Ranking 4 shapes of H₈⁷⁺

Shape I: Sites 1–8 are fixed in the xy plane at (0,2), (2,0), (2,2), (3,1), (3,3), (4,0), (4,2) and (6,2), with x in units of 0.8 and y in units of 0.8√3.
Shape II: Sites 1–8 are fixed in the xy plane at (0,2), (1,1), (2,0), (2,2), (4,0), (4,2), (5,1) and (6,2), with x in units of 0.8 and y in units of 0.8√3.
Shape III: Sites 1–8 are fixed in the xy plane at (0,1), (1,0), (1,2), (2,1), (2,3), (3,2), (5,2) and (6,1), with x in units of 0.8 and y in units of 0.8√3.
Shape IV: Sites 1–8 are fixed in the xy plane at (0,3), (1,0), (1,2), (2,1), (2,3), (3,0), (3,2) and (4,3), with x in units of 0.8 and y in units of 0.8√3.
Each site holds a proton. An electron in ℝ³ has H = −½Δ − Σ Zᵢ/rᵢ in atomic units, Zᵢ being the 8 charges and rᵢ its distances to them. How do I, II, III and IV rank by the ground energy E, and by E + U with the nuclear repulsion U?

Bounds are rounded outwards (lower ones down, upper ones up). Differences and the percentage come from the printed bounds.

First, each one's point group, its repulsion, and the upper bound from an atomic orbital exp(−Zᵢrᵢ) on the best site:
I (C₂v): U = 10/1.6 + 7/√7.68 + 6/3.2 + 4/√17.92 + 1/4.8 is in [11.80415, 11.80416]. Site 4 feels the potential 4/1.6 + 3/2.77 ≈ 3.58, and gives E ≤ −3.80.
II (C₂v): U = 10/1.6 + 6/√7.68 + 7/3.2 + 4/√17.92 + 1/4.8 is in [11.75580, 11.75581]. Site 4 feels the potential 3/1.6 + 2/2.77 + 2/3.2 ≈ 3.22, and gives E ≤ −3.50.
III (Cs): U = 11/1.6 + 6/√7.68 + 4/3.2 + 6/√17.92 + 1/4.8 is in [11.91576, 11.91577]. Site 4 feels the potential 4/1.6 + 2/2.77 + 1/3.2 ≈ 3.53, and gives E ≤ −3.75.
IV (C₂v): U = 12/1.6 + 5/√7.68 + 5/3.2 + 4/√17.92 + 2/4.8 is in [12.22829, 12.22830]. Site 3 feels the potential 4/1.6 + 2/2.77 + 1/3.2 ≈ 3.53, and gives E ≤ −3.75.

By Lieb's monotonicity theorem, E can't fall if none of the 28 distances shrinks. No matching of equal nuclei does that for any two of I, II, III and IV.

Write E = −k²/2. Relative to −½Δ + k²/2, each k/rᵢ has the eigenvalue 1/n on the nth shell of Sturmians (hydrogen orbitals with exponent k) about its site. Raising these to 1/(N+1) past shell N can only strengthen the attraction, and dropping them only weaken it, so finite matrices enclose E (Birman–Schwinger). The table has these enclosures, and how many of the 6 pairs they order.
N | I | II | III | IV | by E | by E+U | time
2 | [−5.83, −2.37] | [−5.79, −2.25] | [−5.86, −2.45] | [−5.87, −2.48] | 0 | 0 | 60 ms
4 | [−4.34, −3.63] | [−4.15, −3.46] | [−4.40, −3.63] | [−4.44, −3.68] | 0 | 0 | 80 ms
6 | [−4.222, −4.122] | [−4.01, −3.88] | [−4.25, −4.09] | [−4.30, −4.15] | 3 | 4 | 0.2 s
9 | [−4.204, −4.186] | [−3.984, −3.964] | [−4.225, −4.204] | [−4.272, −4.251] | 5 | 6 | 1.4 s

N = 9 leaves open I/III in E. The ground state is invariant under its point group, and the same shells give a floor ρ under the second invariant level. So an invariant Gaussian trial function with variance σ² has Temple's E ≥ ⟨H⟩ − σ²/(ρ − ⟨H⟩).
I: 366 functions (23 s) give E ≤ ⟨H⟩ ≤ −4.197710 and σ² ≤ 7.21×10⁻⁵; with ρ = −3.6, E(I) ≥ −4.197710 − 7.21×10⁻⁵/0.59771 ≥ −4.19784.
III: 656 functions (39 s) give E ≤ ⟨H⟩ ≤ −4.217972 and σ² ≤ 7.28×10⁻⁵; with ρ = −3.61, E(III) ≥ −4.217972 − 7.28×10⁻⁵/0.607972 ≥ −4.21810.

With the best bounds above, the differences in E are III − IV in [0.032, 0.055], I − III in [0.02013, 0.02039] and II − I in [0.213, 0.234]. So IV < III < I < II. The widest enclosure is 7.9% of the least difference between IV and II, 0.267. The single orbitals wrongly put I below III and I below IV. The differences in E + U are III − I in [0.09121, 0.09149], II − III in [0.074, 0.095] and IV − II in [0.164, 0.206]. So I < III < II < IV. I beats II and III beats II in spite of more repulsion.